Certifying the spin gap of a C₁₂H₁₂ cation with one hexagon in the extended Hubbard model

The neutral parent is C₁₂H₁₂, with the SMILES [CH2]C(=C)C=C1C=CC(=C)C([CH2])=C1. Its 12 carbons, numbered in that order, have one π orbital each, and the 12 bonds are 1–2–3, 4–5–6–7–8–9, 10–11, 2–4, 5–12, 8–10 and 10–12. The Hamiltonian is H = −t Σ hᵢⱼ + U Σ nᵢ↑nᵢ↓ + V Σ (nᵢ − 1)(nⱼ − 1), where hᵢⱼ = Σσ (c†ᵢσ cⱼσ + h.c.) hops along a bond. Here t = 1, U = 3 and V = 0.5 on the bonds, so energies are in units of t.

For 11 π electrons in this finite lattice model, E(S) is the lowest energy with total spin S. Which spin lies lowest, and by how much?

Bounds are rounded outwards (lower ones down, upper ones up). Gaps and ratios come from the rounded numbers.

The Hückel levels are ±2.279, ±1.850, ±1.337, ±1.201, ±0.391 and 0 (twice), so 11 free electrons leave an open shell, with one in the two orbitals at 0. That level is spanned by |1⟩ − |3⟩ and |1⟩ − |4⟩ − |11⟩ + |12⟩. The table has the first four of the six possible spins.

S | multiplets | free electrons | E(S) ≤ (Lanczos vector)
1/2 | 339,768 | −14.12 | −9.443
3/2 | 283,140 | −13.73 | −9.314
5/2 | 94,380 | −12.13 | −8.369
7/2 | 13,728 | −9.60 | −6.738

The trial states suggest Δ = E(3/2) − E(1/2) ≈ 0.129, but a positive lower bound on Δ needs a lower bound on E(3/2) above −9.443. We minimize ⟨H⟩ over moments for which ⟨A†B⟩ is a positive semidefinite matrix, and verify the dual solution in interval arithmetic. The sector enters as ⟨A†Z⟩ = 0 for Z = Σnᵢ − 11 and the total Sᶻ − S and S⁺, which annihilate a multiplet's top state. Moments are averaged over the symmetry (1↔3). Rung 0 draws A and B from 1, cᵢσ, nᵢ, nᵢ↑nᵢ↓, cᵢ↑cᵢ↓ and the spins Sᵢ, and each later rung adds a family, all together with adjoints, spin-rotated images and i ↔ j.

rung | added | moments | seconds | E(1/2) ≥ | E(3/2) ≥ | Δ ≥ | Δ ≤
0 | – | 758 and 758 | 1.9 | −14.394 | −14.088 | −4.645 | 5.080
1 | nᵢ↓cᵢ↑ on the 12 atoms | 1092 and 1092 | 2.5 | −11.405 | −11.001 | −1.558 | 2.091
2 | c†ᵢσ cⱼσ′ and cᵢσ cⱼσ′ on the 12 bonds | 2948 and 2948 | 42 | −10.429 | −10.054 | −0.611 | 1.115
3 | Sᶻᵢcⱼ↑ + S⁻ᵢcⱼ↓ on the 12 bonds | 4078 and 4078 | 74 | −10.050 | −9.801 | −0.358 | 0.736

No rung proves Δ > 0: the last leaves 0.487 between the bounds on E(3/2), which is 3.8 times the expected gap. The differences of each rung's two lower bounds, 0.404, 0.375 and 0.249 from rung 1 on, are only estimates. At rung 1, a rotation-invariant mixture with only ⟨S²⟩ ≥ 15/4 has 580 moments and gives E(3/2) ≥ −11.451, a loss of 0.450. Keeping Sᶻ = 3/2 but dropping the condition on S⁺ gives −11.001, with no loss at these digits.

Some uncertified moments at rung 3, beside the symmetry-averaged trial states', are:

moment | S = 1/2, optimum | S = 1/2, trial | S = 3/2, optimum | S = 3/2, trial
⟨Sᶻ₁⟩ | 0.180 | 0.284 | 0.333 | 0.353
⟨Sᶻ₂⟩ | −0.029 | −0.065 | −0.064 | −0.102
⟨Sᶻ₄⟩ | 0.037 | 0.059 | 0.181 | 0.231
⟨Sᶻ₅⟩ | −0.001 | −0.007 | 0.010 | −0.023
⟨Sᶻ₆⟩ | 0.007 | 0.002 | 0.040 | 0.025
⟨Sᶻ₇⟩ | 0.010 | 0.002 | 0.073 | 0.060
⟨Sᶻ₈⟩ | −0.003 | −0.005 | −0.011 | −0.035
⟨Sᶻ₉⟩ | 0.034 | 0.018 | 0.216 | 0.219
⟨h₁₂⟩ | 1.064 | 1.068 | 1.024 | 1.057
⟨h₂₄⟩ | 0.966 | 0.942 | 1.000 | 0.954
⟨h₄₅⟩ | 1.062 | 1.089 | 0.984 | 0.973
⟨h₅₆⟩ | 0.937 | 0.848 | 1.003 | 0.988
⟨h₅,₁₂⟩ | 1.050 | 1.096 | 1.009 | 1.028
⟨h₆₇⟩ | 1.351 | 1.452 | 1.250 | 1.319
⟨h₇₈⟩ | 0.940 | 0.824 | 0.993 | 0.962
⟨h₈₉⟩ | 1.282 | 1.395 | 1.174 | 1.248
electrons per orbital at −1.201 | 1.875 | 1.878 | 1.827 | 1.882
electrons per orbital at −0.391 | 1.467 | 1.623 | 1.055 | 0.991
electrons per orbital at 0.000 | 0.740 | 0.644 | 0.949 | 0.994
electrons per orbital at 0.391 | 0.216 | 0.213 | 0.274 | 0.142
electrons per orbital at 1.201 | 0.079 | 0.097 | 0.083 | 0.090

For other values of V the first rungs give these lower bounds on Δ.

V | E(1/2) ≤ | E(3/2) ≤ | difference | rung 1 | rung 2
0 | −8.817 | −8.707 | 0.110 | −0.751 | −0.573
0.375 | −9.274 | −9.150 | 0.124 | −1.339 | −0.598
0.75 | −9.814 | −9.669 | 0.145 | −2.037 | −0.636
1.5 | −11.314 | −11.068 | 0.246 | −3.872 | −0.741
3 | −21.563 | −18.637 | 2.926 | −3.654 | 1.403